The C5–F8 spin correlation in 2-fluorophenol from density matrices under an energy cap

2-Fluorophenol, C₆H₅FO, is the planar ring C(OH)–C(F)–CH–CH–CH–CH, numbered 1 to 6 in that order, with O7 on C1 and F8 on C2. The ring atoms lie on a circle in the yz plane, with z pointing from its centre to C1 and numbers increasing from +z towards +y, and outside bonds are radial (120° angles within substituents, O–H turned towards the next ring atom). It has C1–C2 = 1.40, C2–C3 = 1.39, C3–C4 = 1.40, C4–C5 = 1.40, C5–C6 = 1.40, C6–C1 = 1.40, C1–O7 = 1.35, C2–F8 = 1.35, O–H = 0.97 and C–H = 1.09 Å. Ĥ is the Coulomb Hamiltonian of 10 π electrons (48 more are frozen) in 8 orbitals: π₁² π₂² π₃² π₄² π₅² of Hartree–Fock (RHF) in cc-pVDZ, and the 3 virtual π combinations closest to the STO-3G space. Its rounded integrals define a finite-basis problem, not the continuum one. Energies are in mEh, with totals counted from E(RHF) = −404.436 Eh. The Fock levels are π₁ −701 (83% on F8), π₂ −591 (63% on O7), π₃ −486 (21% on C4), π₄ −346, π₅ −319 (30% on C4), π₆ 224 (27% on C3), π₇ 234 (34% on C1) and π₈ 453. Percentages are uncertified weights of orbitals on atoms and, below, of vectors in excitations i → a of the RHF determinant (only the largest are listed).

ψ is the lowest of 1176 ¹A′ states (in Cs), and A is the C5–F8 spin correlation, the scalar product of the π spins on the two atoms. Operators are projected on these states. Atomic orbitals are the valence STO-3G functions, projected on the active orbitals and Löwdin-orthogonalized. Enclose ⟨A⟩ in ψ by semidefinite programs over the 1108 elements of the one- and two-electron density matrices, given the electron number N, the spin S and an upper bound U on the energy. Bounds are rounded outwards. Widths are taken from the printed bounds; other table entries, intermediate steps and diagnostics use unrounded values.

On the ¹A′ states, verified factorizations give A₋ = −0.75 ≤ A ≤ A₊ = 0.25. Every state has ⟨O†O⟩ ≥ 0 for O ~ aa (D), a†a† (Q) and a†a (G), and ⟨O†O + OO†⟩ ≥ 0 for aaa (T1). For O ~ a†a that keep its spin and spatial symmetry, the eigenstate ψ also obeys 28 Brillouin equations ⟨[Ĥ, O]⟩ = 0 (B) and, being the lowest, stability, ⟨[O†, [Ĥ, O]]⟩ ≥ 0 (St). So ⟨A⟩ lies between the extremes of A over all density matrices that pass these tests and have ⟨Ĥ⟩ ≤ U; no gap is needed. With U = −67.22, from full CI, verified dual solutions give these intervals, whose widths are in units of 0.00251, the distance from RHF's −0.00308 to the uncertified true −0.00559:
conditions | largest block | seconds | energy ≥ | ⟨A⟩ | width
D and occupations ≤ 2 | 36 | 2.5 | −3805 | [−4.51, 3.01] | 3000
DQ | 36 | 4.7 | −300 | [−0.80, 0.41] | 480
DQG | 64 | 10 | −79 | [−0.040, 0.015] | 22
DQG + B | 64 | 11 | −79 | [−0.033, 0.013] | 18
DQG + T1 | 168 | 37 | −69.7 | [−0.020, 0.004] | 9.6
DQG + T1 + B | 168 | 39 | −69.7 | [−0.017, 0.004] | 8.4

B removes 16% of the DQG width. It cannot raise the energy bound, since the relaxed set is closed under orbital rotations. T1 takes the distance from that bound to U from 11.78 to 2.48, for which a square-root law predicts a width of 0.055×√(2.48/11.78) ≈ 0.025; it is 0.024. Keeping occupations between 0 and 2, DQG + B gives [−0.038, 0.015] without D, [−0.08, 0.03] without Q and [−0.73, 0.37] without G.

On states of this N and S, with the squares O†O sorted by O's spin, the DQG certificates read, with rounded multipliers, A + 0.040 ⪰ 0.00205(U − Ĥ) + squares, whose mean in ψ includes 35% from singlet G, 28% from triplet G and 21% from singlet Q; and 0.015 − A ⪰ 0.000783(U − Ĥ) + squares, whose mean in ψ includes 38% from singlet G, 27% from triplet G and 23% from singlet Q. DQG's extreme one-electron density matrices (uncertified) differ most in:
element | at the minimum | in ψ | at the maximum
π₁–π₈ | 0.014 | 0.001 | −0.068
π₁–π₆ | −0.064 | 0.001 | −0.014
π₄–π₈ | 0.016 | 0.001 | −0.030
π₃–π₆ | −0.030 | 0.001 | 0.009
The minimum has |⟨[Ĥ, O]⟩| = 82 for the rotation of π₁ into π₆, and a violated doublet T1 condition, led by a(π₄) a(π₄) a(π₆). The maximum has |⟨[Ĥ, O]⟩| = 110 for the rotation of π₁ into π₈, and a violated doublet T1 condition, led by a(π₅) a(π₅) a(π₇).

Looser caps give these intervals, beside the extremes over genuine states under the same cap:
cap U | all ¹A′ states (uncertified) | DQG | DQG + B | DQG + B + St
none | – | [A₋, A₊] | [A₋, A₊] | [A₋, A₊]
0 (RHF) | [−0.12, 0.04] | [−0.15, 0.05] | [−0.11, 0.04] | [−0.11, 0.04]
−63.2 (CISD) | [−0.022, 0.005] | [−0.047, 0.018] | [−0.039, 0.015] | [−0.039, 0.015]
−67.22 (full CI) | [−0.00605, −0.00514] | [−0.040, 0.015] | [−0.033, 0.013] | [−0.033, 0.013]

Every interval contains the RHF value, −0.0031, so the direction of the correlation shift is not decided. The sign of ⟨A⟩ is left open.